Freezing one spin at a time: a lower bound for a 12-site piece of the triangular lattice in the Hubbard model

The sites, with one orbital each, lie on a triangular grid:

   1   2   3
 4       5   6   7
   8   9      10
    11  12

The 17 nearest-neighbour bonds are 1–2–3, 5–6–7, 8–9, 11–12, 1–4, 2–5, 3–5, 3–6, 4–8, 5–9, 6–10, 7–10, 8–11, 9–11 and 9–12. The Hamiltonian is H = −Σ tᵢⱼhᵢⱼ + U Σ nᵢ↑nᵢ↓, where hᵢⱼ = Σσ (c†ᵢσ cⱼσ + h.c.) hops along a bond. The hopping tᵢⱼ is −1.5 on 5–9, and −1 on the other bonds, with U = 8.

We bound E₀, the lowest energy of this finite lattice model with 12 electrons, from below using only 12×12 matrices.

Bounds are rounded outwards (lower ones down, upper ones up), unless marked “about”. Gaps and percentages come from the printed numbers.

The one-electron levels are −2.505, −1.721, −1.679, −1.185, −1, −0.574, −0.305, 0.216, 1.296, 1.666, 2.473 and 3.317, so 12 free electrons close a shell below a gap of 0.269. Minimizing the one-body part and the interaction separately gives about −17.33. From above, the best determinant found, which breaks spin symmetry with |n↑ − n↓| up to 0.97, gives −3.739 and a Lanczos vector of spin 0 over 853,776 determinants gives E₀ ≤ −4.960, a correlation energy of 1.221.

Every multiplet has a state with six electrons of each spin. Write H = H↑ + H↓, where H↑ has the up spins' one-body terms and half of the interaction. The down electrons don't move in H↑ (a Falicov–Kimball model), so its minimum is found by freezing them on six sites, raising those by 4, and filling the lowest six levels. H↓ has the same minimum. There are 924 patterns, in 672 symmetry classes, and all were bounded in interval arithmetic in 0.03 s. These are the lowest eight and the highest two. A bond is cut if just one of its ends holds a frozen electron.

frozen on | equivalent patterns | bonds cut | moving electrons there | energy ≥
{1, 3, 5, 7, 8, 12} | 2 | 14 | 0.60 | −3.2522
{1, 5, 7, 8, 10, 12} | 1 | 13 | 0.57 | −3.1299
{2, 4, 6, 7, 9, 11} | 2 | 14 | 0.55 | −3.0999
{2, 4, 5, 7, 8, 12} | 2 | 12 | 0.60 | −3.0649
{1, 5, 6, 7, 8, 12} | 2 | 13 | 0.56 | −3.0583
{2, 4, 6, 7, 9, 12} | 2 | 13 | 0.57 | −3.0573
{1, 3, 7, 8, 9, 12} | 2 | 12 | 0.61 | −3.0480
{1, 3, 5, 6, 8, 12} | 1 | 12 | 0.61 | −3.0407
{2, 3, 5, 6, 7, 10} | 1 | 2 | 0.71 | −1.1597
{3, 5, 8, 9, 11, 12} | 1 | 5 | 0.58 | −1.1549

With {1, 3, 5, 7, 8, 12} frozen, the filled levels are −1.479, −1.081, −0.726, −0.330, 0.002 and 0.362, and the next is 3.201. No pattern cuts more than its 14 bonds. Before rounding, the filled levels add up to the table's first energy, so E₀ ≥ 2×(−3.2522) = −6.5044. That closes 88% of the distance from −17.33 to the upper bound and leaves 126% of the correlation energy.

Nothing yet makes the frozen and the moving electrons share one density, as the two spins do at Sᶻ = 0 in any multiplet. Adding Σ wᵢ(nᵢ↑ − nᵢ↓) to H↑ and subtracting it from H↓ leaves H unchanged, and keeps the halves mirror images. A moving electron now pays wᵢ and a frozen one −wᵢ. The table gives mean densities per spin and site for the pattern above, each rounded on its own, and tuned values of w, with w₁ = 0.

equivalent sites | frozen | moving | trial state | w
1 | 1 | 0.08 | 0.50 | 0
2 | 0 | 0.91 | 0.50 | 0.02
3 | 1 | 0.06 | 0.50 | −0.07
4 | 0 | 0.92 | 0.50 | 0
5 | 1 | 0.12 | 0.49 | −0.21
6 | 0 | 0.90 | 0.50 | −0.12
7, 10 | 1/2 | 0.53 | 0.51 | −0.02
8 | 1 | 0.12 | 0.50 | −0.09
9 | 0 | 0.84 | 0.49 | −0.19
11 | 0 | 0.91 | 0.50 | −0.02
12 | 1 | 0.09 | 0.50 | −0.02

lowest patterns now | bonds cut | filled levels' sum ≥ | Σw over the pattern | energy ≥
{2, 4, 6, 7, 8, 12} | 12 | −3.4027 | −0.23 | −3.1727
{1, 3, 5, 7, 8, 12} | 14 | −3.5827 | −0.41 | −3.1727
{2, 4, 5, 7, 11, 12} | 12 | −3.4224 | −0.25 | −3.1724
{1, 2, 6, 7, 8, 12} | 12 | −3.4012 | −0.23 | −3.1712
{2, 4, 6, 7, 9, 11} | 14 | −3.4962 | −0.33 | −3.1662
{1, 5, 7, 8, 10, 12} | 13 | −3.5252 | −0.36 | −3.1652

So E₀ ≥ 2×(−3.1727) = −6.3454, and the gap shrinks by 10%, to 113% of the correlation energy. For other U and electron numbers N the same steps give:

U | N | a lowest pattern at w = 0 | bonds cut | E₀ ≥ | with tuned w | E₀ ≤ (determinant)
−4 | 12 | {2, 4, 6, 7, 9, 11} | 14 | −33.941 | −33.596 | −31.286
0.5 | 12 | {1, 3, 5, 8, 9, 12} | 10 | −16.100 | −15.874 | −15.789
2 | 12 | {1, 3, 5, 8, 9, 12} | 10 | −12.942 | −12.514 | −11.239
4 | 12 | {1, 3, 5, 7, 8, 12} | 14 | −9.941 | −9.634 | −7.020
16 | 12 | {1, 3, 5, 7, 8, 12} | 14 | −3.655 | −3.609 | −1.897
8 | 6 | {7, 10, 12} | 4 | −11.250 | −10.130 | −8.663
8 | 8 | {7, 10, 11, 12} | 5 | −12.206 | −11.405 | −8.937
8 | 10 | {1, 4, 7, 10, 12} | 6 | −11.170 | −10.291 | −6.921
8 | 14 | {1, 2, 4, 5, 6, 9, 11} | 10 | 5.195 | 5.689 | 8.909
8 | 16 | {1, 2, 4, 5, 6, 7, 8, 9} | 8 | 18.561 | 19.400 | 22.892
8 | 18 | {2, 3, 5, 6, 7, 8, 9, 10, 11} | 4 | 34.097 | 35.064 | 37.807